3-state Potts model on the breathing pyrochlore lattice, with J₁, J₂, J₃ and J₄

The infinite breathing pyrochlore lattice has sites (0,0,0), (2,2,0), (2,0,2), (0,2,2), repeated with periods (5,5,0), (5,0,5) and (0,5,5), with metric R² = x² + y² + z². Each site has one of 3 colours s, and H = Σ J δ(sᵢ, sⱼ), counting each pair once, with couplings labelled by symmetry class.

class | R² | example | pairs per site
1 | 8 | (0,0,0) to (2,2,0) | 3/2
2 | 18 | (−3,−3,0) to (0,0,0) | 3/2
3 | 38 | (0,0,0) to (5,−3,2) | 6
4 | 50 | (0,0,0) to (−5,5,0) | 3

Bound the ground-state energy per site, E₀, for (J₁, J₂, J₃, J₄) = (4, 1, −1, 1), (5, 2, 1, 1), (5, 1, 3, 1) and (6, 1, 2, 3).

With spatial averages P = ⟨δ(sᵢ, sⱼ)⟩, the energy per site is E = (3/2)J₁P₁ + (3/2)J₂P₂ + 6J₃P₃ + 3J₄P₄. An inequality that holds in every state of a small cluster can be averaged over all the cluster's symmetry images. That makes it a linear constraint on these moments in any configuration, periodic or not. Below, a, b, c, … are the values on a cluster's sites, in order, and brackets give the classes of their pairs. Each step adds a constraint that the last optimum violates, and minimizes E again. The steps were picked from a wider search, with the final certificate known.

For (4, 1, −1, 1), E = 6P₁ + (3/2)P₂ − 6P₃ + 3P₄. Term by term, E ≥ −6 at the moments (P₁, P₂, P₃, P₄) = (0, 0, 1, 0).
On the triangle a (5,2,−3), b (0,0,0), c (5,−3,2) [ab, bc in class 3; ac in 4], weights 1, −1, 1 give ⟨Σ N²⟩ = 3 − 4P₃ + 2P₄ ≥ 1, or L₁ = 1 − 2P₃ + P₄ ≥ 0. Here N is the total weight of the sites of one colour, and 3 integers with a given sum have the least Σ N² when as equal as possible. It was −1 at the last optimum; now linear programming gives E ≥ −3 at (0, 0, 1, 1).
On the triangle a (0,0,0), b (2,2,0), c (5,−3,2) [ab in 1; ac, bc in 3], weights 1, 1, −1 give ⟨Σ N²⟩ = 3 + 2P₁ − 4P₃ ≥ 1, or L₂ = 1 + P₁ − 2P₃ ≥ 0. It was −1, but (0, 0, 1/2, 0) still reaches −3.
On the regular tetrahedron a (0,0,0), b (2,2,0), c (2,0,2), d (0,2,2) [all pairs in class 1], unit weights give ⟨Σ N²⟩ = 4 + 12P₁ ≥ 4+1+1, or L₃ = −1 + 6P₁ ≥ 0. It was −1; now E ≥ −2 at (1/6, 0, 7/12, 1/6).
On the regular tetrahedron a (0,−3,−3), b (−3,0,−3), c (−3,−3,0), d (0,0,0) [all pairs in class 2], unit weights give ⟨Σ N²⟩ = 4 + 12P₂ ≥ 4+1+1, or L₄ = −1 + 6P₂ ≥ 0. It was −1; now E ≥ −7/4 at (1/6, 1/6, 7/12, 1/6).
The certificate is E + 7/4 = 3L₁ + L₃ + (1/4)L₄, in which no term is negative. From above, a search of periodic cells suggests colour 1 at (5,2,−3), (0,0,0), (−3,5,2), (2,−3,5); colour 2 at (2,5,−3), (−3,−3,0), (0,2,2), (5,0,5); otherwise colour 3, with periods (10,0,0), (0,10,0), (0,0,10) (16-site cell). Per cell 4 of 24, 4 of 24, 56 of 96 and 8 of 48 pairs are alike, which matches the optimum, so E₀ = −7/4.
Relative to the ordering energy (a uniformly random configuration’s energy minus this one’s), 3/2 + 7/4 = 13/4, the gap went 131%, 38%, 38%, 7.7%, 0, and dropping one constraint reopens it to 15% (L₁), 31% (L₃) or 7.7% (L₄). For general couplings the multipliers are 3J₄ on L₁, −3J₃ − 3J₄ on L₂, (J₁ + 2J₃ + 2J₄)/4 on L₃ and J₂/4 on L₄. Varying J₂ alone, the proof holds for J₂ ≥ 0.

For (5, 2, 1, 1), E = (15/2)P₁ + 3P₂ + 6P₃ + 3P₄. With L₁ to L₄, E ≥ 7/4 at (1/6, 1/6, 0, 0).
On the tetrahedron a (−3,0,−3), b (0,0,0), c (2,2,0), d (−3,5,2) [bc in 1; ab in 2; ac, bd, cd in 3; ad in 4], unit weights give ⟨Σ N²⟩ = 4 + 2P₁ + 2P₂ + 6P₃ + 2P₄ ≥ 4+1+1, or L₅ = −1 + P₁ + P₂ + 3P₃ + P₄ ≥ 0. It was −2/3; now E ≥ 37/12 at (1/6, 1/6, 2/9, 0).
On the tetrahedron a (5,0,−5), b (0,−3,−3), c (5,−5,0), d (0,0,0) [bd in 2; ab, bc in 3; ac, ad, cd in 4], unit weights give ⟨Σ N²⟩ = 4 + 2P₂ + 4P₃ + 6P₄ ≥ 4+1+1, or L₆ = −1 + P₂ + 2P₃ + 3P₄ ≥ 0. It was −7/18; now E ≥ 13/4 at (1/6, 1/6, 1/6, 1/6).
On a (0,−3,−3), b (0,0,0), c (2,2,0), d (5,−3,2), e (2,0,2) [bc, be, ce in 1; ab, de in 2; ac, ae, bd, cd in 3; ad in 4], unit weights give ⟨Σ N²⟩ = 5 + 6P₁ + 4P₂ + 8P₃ + 2P₄ ≥ 4+4+1, or L₇ = −2 + 3P₁ + 2P₂ + 4P₃ + P₄ ≥ 0. It was −1/3; now E ≥ 73/20 at (1/6, 1/6, 4/15, 1/10).
On a (0,−3,−3), b (5,2,−3), c (0,0,0), d (2,2,0), e (5,−3,2) [cd in 1; ac, bd in 2; ad, bc, ce, de in 3; ab, ae, be in 4], unit weights give ⟨Σ N²⟩ = 5 + 2P₁ + 4P₂ + 8P₃ + 6P₄ ≥ 4+4+1, or L₈ = −2 + P₁ + 2P₂ + 4P₃ + 3P₄ ≥ 0. It was −2/15; now E ≥ 15/4 at (1/6, 1/6, 1/4, 1/6).
The certificate is E − 15/4 = (3/4)L₃ + (3/4)L₇ + (3/4)L₈. Take colour 1 at (0,2,−8), (0,−5,−5), (5,0,−5), (2,7,−5), (0,0,0), (−8,2,0), (5,5,0), (−3,7,0), (5,−3,2), (−8,0,2), (0,2,2), (7,5,2), (2,−5,7), (−3,0,7), (0,7,7), (2,2,10); colour 2 at (2,0,−8), (0,−3,−3), (7,0,−3), (2,5,−3), (−3,−3,0), (2,2,0), (−5,5,0), (0,10,0), (2,−3,5), (−5,0,5), (7,2,5), (0,5,5), (0,−3,7), (−5,2,7), (2,5,7), (0,2,12); otherwise colour 3, with periods (10,10,0), (10,−10,0), (5,0,15) (48-site cell). Per cell 12 of 72, 12 of 72, 72 of 288 and 24 of 144 pairs are alike, which matches the optimum, so E₀ = 15/4.
Relative to the ordering energy, 13/2 − 15/4 = 11/4, the gap went 73%, 24%, 18%, 3.6%, 0, and dropping one constraint reopens it to 27% (L₃), 11% (L₇) or 3.6% (L₈). The simpler choice of colour 1 at (0,0,0), (2,2,0), (−3,7,0), (0,−8,2), (−8,0,2), (7,5,2), (2,−3,5), (−3,2,5), (0,5,5), (5,2,7); colour 2 at (0,−3,−3), (5,2,−3), (2,5,−3), (−8,2,0), (−5,5,0), (0,2,2), (5,7,2), (5,0,5), (7,2,5), (−3,0,7); otherwise colour 3, with periods (10,10,0), (10,0,10), (0,10,10) (32-site cell) has moments (1/6, 1/6, 5/16, 1/6), so the certificate's nonzero terms are L₇ = 1/4 and L₈ = 1/4, and it lies (3/4)·(1/4) + (3/4)·(1/4) = 3/8 above the lower bound.

For (5, 1, 3, 1), E = (15/2)P₁ + (3/2)P₂ + 18P₃ + 3P₄. With L₁ to L₈, E ≥ 8/3 at (1/6, 5/6, 0, 1/18).
On the tetrahedron a (0,0,0), b (−5,5,0), c (0,2,2), d (−5,0,5) [ac in 1; bc, cd in 3; ab, ad, bd in 4], unit weights give ⟨Σ N²⟩ = 4 + 2P₁ + 4P₃ + 6P₄ ≥ 4+1+1, or L₉ = −1 + P₁ + 2P₃ + 3P₄ ≥ 0. It was −2/3; now E ≥ 3 at (1/6, 11/18, 0, 5/18).
On a (0,0,0), b (−5,5,0), c (0,2,2), d (−3,5,2), e (−5,0,5) [ac, bd in 1; cd in 2; ad, bc, ce, de in 3; ab, ae, be in 4], unit weights give ⟨Σ N²⟩ = 5 + 4P₁ + 2P₂ + 8P₃ + 6P₄ ≥ 4+4+1, or L₁₀ = −2 + 2P₁ + P₂ + 4P₃ + 3P₄ ≥ 0. It was −2/9; now E ≥ 16/5 at (1/6, 17/30, 0, 11/30).
On a (0,−3,−3), b (5,−5,0), c (0,0,0), d (5,−3,2), e (2,0,2) [bd, ce in 1; ac, de in 2; ab, ae, be, cd in 3; ad, bc in 4], weights 1, 1, −1, −1, 1 give ⟨Σ N²⟩ = 5 − 4P₁ − 4P₂ + 8P₃ − 4P₄ ≥ 1, or L₁₁ = 1 − P₁ − P₂ + 2P₃ − P₄ ≥ 0. It was −1/10; now E ≥ 7/2 at (1/6, 35/66, 1/44, 23/66).
On a (5,0,−5), b (0,−3,−3), c (−3,−3,0), d (2,2,0) [bc in 2; ab, ad, bd in 3; cd in a further class 4′, with R² = 50; ac in a further class 8, with R² = 98], weights 1, 1, −1, 1 give ⟨Σ N²⟩ = 4 − 2P₂ + 6P₃ − 2P₄′ − 2P₈ ≥ 1+1, or 1 − P₂ + 3P₃ − P₄′ − P₈ ≥ 0. On a (5,2,−3), b (−3,−3,0), c (0,0,0), d (2,0,2), e (0,2,2) [cd, ce, de in 1; bc in 2; ac, ad, bd, be in 3; ae in 4′; ab in 8], unit weights give ⟨Σ N²⟩ = 5 + 6P₁ + 2P₂ + 8P₃ + 2P₄′ + 2P₈ ≥ 4+4+1, or −2 + 3P₁ + P₂ + 4P₃ + P₄′ + P₈ ≥ 0. Adding these two cancels P₄′ and P₈ and leaves L₁₂ = −1 + 3P₁ + 7P₃ ≥ 0. It was −15/44; now E ≥ 4 at (1/3, 1/3, 0, 1/3).
The certificate is E − 4 = (3/10)L₇ + (9/10)L₁₀ + (8/5)L₁₂ + 2P₃. Take colour 1 where z ≡ 0, 7 mod 15; colour 2 for 5, 12; otherwise colour 3 (12-site cell). Per cell 6 of 18, 6 of 18, 0 of 72 and 12 of 36 pairs are alike, which matches the optimum, so E₀ = 4.
Relative to the ordering energy, 10 − 4 = 6, the gap went 22%, 17%, 13%, 8.3%, 0, and dropping one constraint reopens it to 1.9% (L₁₀) or 8.3% (L₁₂). Dropping just L₇ costs nothing. As P₄ = 1/3 − (1/5)L₇ + (2/5)L₁₀ − (1/15)L₁₂ − (1/3)P₃, any configuration within ε of E₀ has 1/3 − (2/3)ε ≤ P₄ ≤ 1/3 + (4/9)ε.

For (6, 1, 2, 3), E = 9P₁ + (3/2)P₂ + 12P₃ + 9P₄. With L₁ to L₁₂, E ≥ 153/28 at (1/6, 29/42, 1/14, 29/126).
On (−3,−3,0), (0,0,0), (−8,0,2) [ab in 2; ac in 3; bc in a further class 6, with R² = 68], weights 1, −1, 1 give ⟨Σ N²⟩ = 3 − 2P₂ + 2P₃ − 2P₆ ≥ 1, or 1 − P₂ + P₃ − P₆ ≥ 0. On the tetrahedron a (0,0,0), b (−5,5,0), c (−8,0,2), d (−3,2,5) [ad, bc, bd, cd in 3; ab in 4; ac in 6], unit weights give ⟨Σ N²⟩ = 4 + 8P₃ + 2P₄ + 2P₆ ≥ 4+1+1, or −1 + 4P₃ + P₄ + P₆ ≥ 0. Adding these two cancels P₆ and leaves L₁₃ = −P₂ + 5P₃ + P₄ ≥ 0. It was −13/126; now E ≥ 419/76 at (1/6, 25/38, 5/57, 25/114).
On the tetrahedron a (0,0,0), b (5,5,0), c (2,0,2), d (0,2,2) [ac, ad, cd in 1; bc, bd in 3; ab in 4′], unit weights give ⟨Σ N²⟩ = 4 + 6P₁ + 4P₃ + 2P₄′ ≥ 4+1+1, or −1 + 3P₁ + 2P₃ + P₄′ ≥ 0. On a (5,0,−5), b (0,5,−5), c (5,2,−3), d (0,0,0), e (2,2,0), f (5,5,0) [ac, de in 1; ce, cf, ef in 2; ae, bc, be, cd in 3; ab, ad, bd in 4; af, bf, df in 4′], weights 1, 1, 1, 1, 1, −1 give ⟨Σ N²⟩ = 6 + 4P₁ − 2P₂ + 8P₃ + 6P₄ − 6P₄′ ≥ 4+1+1, or 2P₁ − P₂ + 4P₃ + 3P₄ − 3P₄′ ≥ 0. Adding these two with weights 3 and 1 cancels P₄′ and leaves L₁₄ = −3 + 11P₁ − P₂ + 10P₃ + 3P₄ ≥ 0. It was −11/38; now E ≥ 28/5 at (1/6, 3/5, 7/60, 1/5).
The certificate is E − 28/5 = (1/5)L₃ + (9/10)L₉ + (9/5)L₁₀ + (3/10)L₁₄. Take colour 1 at (2,−3,−5), (−3,−3,0), (0,0,0), (0,2,2), (−3,5,2), (0,−3,7), (−3,0,7), (0,0,10); colour 2 at (0,5,−5), (0,−3,−3), (−3,0,−3), (5,−3,2), (2,0,2), (2,−3,5), (5,0,5), (2,2,10); otherwise colour 3, with periods (10,0,0), (0,10,0), (5,0,15) (24-site cell). Per cell 6 of 36, 24 of 36, 24 of 144 and 12 of 72 pairs are alike, and the moments are (1/6, 2/3, 1/6, 1/6), so 28/5 ≤ E₀ ≤ 6. The gap, (9/5)·(1/6) + (3/10)·(1/3) = 2/5, comes from L₁₀ = 1/6 and L₁₄ = 1/3. The search did not close it.
Relative to the ordering energy, 21/2 − 6 = 9/2, the gap went 12%, 11%, 8.9%, and dropping one constraint widens it to 13% (L₃), 17% (L₉), 17% (L₁₀) or 11% (L₁₄). The simpler choice of colour 1 where z ≡ 0, 7 mod 15; colour 2 for 5, 12; otherwise colour 3 (12-site cell) has moments (1/3, 1/3, 0, 1/3), so the certificate's nonzero terms are L₃ = 1, L₉ = 1/3 and L₁₄ = 4/3, and it lies (1/5)·1 + (9/10)·(1/3) + (3/10)·(4/3) = 9/10 above the lower bound.

The searches whose results were kept took 1 s.